Lehmann's bounds on two ¹Σ⁺ levels of NBe⁹⁺ at R = 0.6 bohr

Two electrons move in the continuum around fixed nuclei: N and Be are a distance R apart, where R = 0.6. In atomic units Ĥ = h₁ + h₂ + 1/r₁₂, with h = −∇²/2 − 7/r_N − 4/r_Be. Energies omit the nuclear repulsion, 28/0.6 ≈ 46.667. The point group is C∞v, of whose rotations about the z axis only multiples of 45° are used to sort the states. In the sector ¹Σ⁺ (totally symmetric), the levels are E₀ ≤ E₁ ≤ …, with each multiplet counted once. Enclose the lowest few together.

Energy bounds are rounded outwards (lower ones and ρ down, upper ones up), and certified gaps are rounded up. The height above E₀ and its percentage come from the printed bounds.

The states of h below −2.9 are counted by the eigenvalues above 1 of its Birman–Schwinger kernel. Expanding that in 1300 Sturmians, with a bound on the rest, shows that eigenvalue number 31 is at most 0.967, so there are only 30: 10×σ + 6×π + 3×δ + φ. Gaussian orbitals |i⟩ approximate those, and 5×σ + 3×π + δ more allow for correlation. Bounds on their residuals prove h ≥ Σ eᵢ|i⟩⟨i| − 2.9(1 − P), where P projects on all 43. These are the main ones used below, with their radius about the centre of charge, their mean inverse distance from each kind of centre (which shows where they sit) and their e:

orbital | √⟨r²⟩ | ⟨1/r_N⟩ | ⟨1/r_Be⟩ | e
1σ | 0.317 | 6.88 | 1.78 | −31.349
2σ | 0.493 | 2.13 | 4.36 | −18.392
3σ | 0.875 | 1.91 | 1.08 | −10.074
4σ | 0.83 | 1.65 | 1.77 | −7.960
5σ | 1.2 | 1.07 | 1.43 | −7.219
6σ | 1.7 | 0.93 | 0.65 | −5.045

Without repulsion a configuration has its bare energy, the sum of its e. A state with an electron outside P is only known to lie above −31.349 − 2.9 = −34.249, a ceiling on every bound from these orbitals. Bazley's projection restores part of the repulsion: by Cauchy–Schwarz, 1/r₁₂ is at least the operator that is (Q r₁₂ Q)⁻¹ on a set Q of configurations and 0 elsewhere, so that replacement lowers every level.

Alone in Q, a configuration is lifted by 1/⟨r₁₂⟩, which is less than its true ⟨1/r₁₂⟩, while the others stay at their bare energies. The lowest few are:

sector | configuration | bare | ⟨r₁₂⟩ | bare + 1/⟨r₁₂⟩ | ⟨1/r₁₂⟩
¹Σ⁺ | (1σ)² | −31.349 − 31.349 = −62.698 | 0.3204 | −59.58 | 4.29
¹Σ⁺ | 1σ 2σ | −31.349 − 18.392 = −49.741 | 0.6029 | −48.08 | 2.20
¹Σ⁺ | 1σ 3σ | −31.349 − 10.074 = −41.423 | 0.7687 | −40.12 | 1.82
¹Σ⁺ | 1σ 4σ | −31.349 − 7.960 = −39.309 | 0.8314 | −38.11 | 1.66
¹Σ⁺ | 1σ 5σ | −31.349 − 7.219 = −38.568 | 1.208 | −37.74 | 1.05
¹Σ⁺ | (2σ)² | −18.392 − 18.392 = −36.784 | 0.4997 | −34.78 | 2.77
¹Σ⁺ | 1σ 6σ | −31.349 − 5.045 = −36.394 | 1.565 | −35.76 | 0.901

That projection supplies a ρ ≤ Eₙ. Take the lowest n Ritz functions ψ of K correlated Gaussians, with upper bounds λ and residuals r = (Ĥ − λ)ψ. If their matrix of (Ĥ − x)(Ĥ − ρ) has k negative eigenvalues, then at least k levels lie between x and ρ, so Eₙ₋ₖ > x. That is Lehmann's bound. Even with half its kinetic energy, h is certified to stay above −59. So with T the electrons' kinetic energy and any s > 0, Ĥ + c ≥ (T + s)/2 for c = 118 + s/2. Dividing the product by Ĥ + c gives a weighted bound, in which (ρ + c)μ takes the place of ‖r‖² when x is near λ, for a certified μ ≥ 2⟨r|(T + s)⁻¹|r⟩. For comparison, "one by one" estimates the gap from applying that to single functions from the top down, each taking as its ρ the better of the result for the level above and Bazley's bound on it.

¹Σ⁺ has 15·16/2 (σ⊗σ) + 9·10/2 (π⊗π) + 4·5/2 (δ⊗δ) + 1·2/2 (φ⊗φ) = 176 configurations. With Q made from the lowest orbitals:

orbitals | size of Q | E₀ ≥ | E₁ ≥ | E₂ ≥
1 | 1 | −59.578 | −49.741 | −41.423
2 | 3 | −59.488 | −47.994 | −41.423
4 | 4 | −59.476 | −47.992 | −41.423
5 | 7 | −59.409 | −47.983 | −40.068
7 | 16 | −59.383 | −47.912 | −40.053
13 | 22 | −59.376 | −47.909 | −40.049
17 | 52 | −59.349 | −47.886 | −39.989
30 | 83 | −59.339 | −47.884 | −39.970
36 | 121 | −59.279 | −47.784 | −39.960
43 | 176 | −58.914 | −47.683 | −39.789

Take n = 2, ρ = −39.79, s = 20 and c = 128. In brackets is each Ritz value's gap to its weighted lower bound, with both rounded outwards:

K | λ₀ | λ₁ | seconds
8 | −58.224 (3.435) | −47.118 (8.747) | 0.2
16 | −58.513 (0.635) | −47.468 (2.216) | 0.4
32 | −58.560 (0.086) | −47.551 (0.488) | 0.8
64 | −58.5673 (0.0099) | −47.569 (0.048) | 1.9
128 | −58.56805 (0.00092) | −47.5708 (0.0033) | 6.3
256 | −58.568114 (0.000088) | −47.57089 (0.00037) | 24

At K = 256, the certified gaps compare with the estimates from the matrix's diagonal alone:

level | ‖r‖²/(ρ − λ) | unweighted gap | μ(ρ + c)/(ρ − λ) | weighted gap | one by one
E₀ | 12.3/18.778114 ≈ 0.66 | 0.66 | 1.86×10⁻⁵·88.21/18.778114 ≈ 8.7×10⁻⁵ | 0.000088 | 0.00014
E₁ | 10.9/7.78089 ≈ 1.4 | 1.5 | 3.17×10⁻⁵·88.21/7.78089 ≈ 0.00036 | 0.00037 | 0.00036

level | leading configurations (uncertified) | best enclosure | height above E₀
E₀ | (1σ)² 99% | [−58.568202, −58.568114] | —
E₁ | 1σ 2σ 99% | [−47.57126, −47.57089] | [10.996854, 10.997312] (±0.0021%)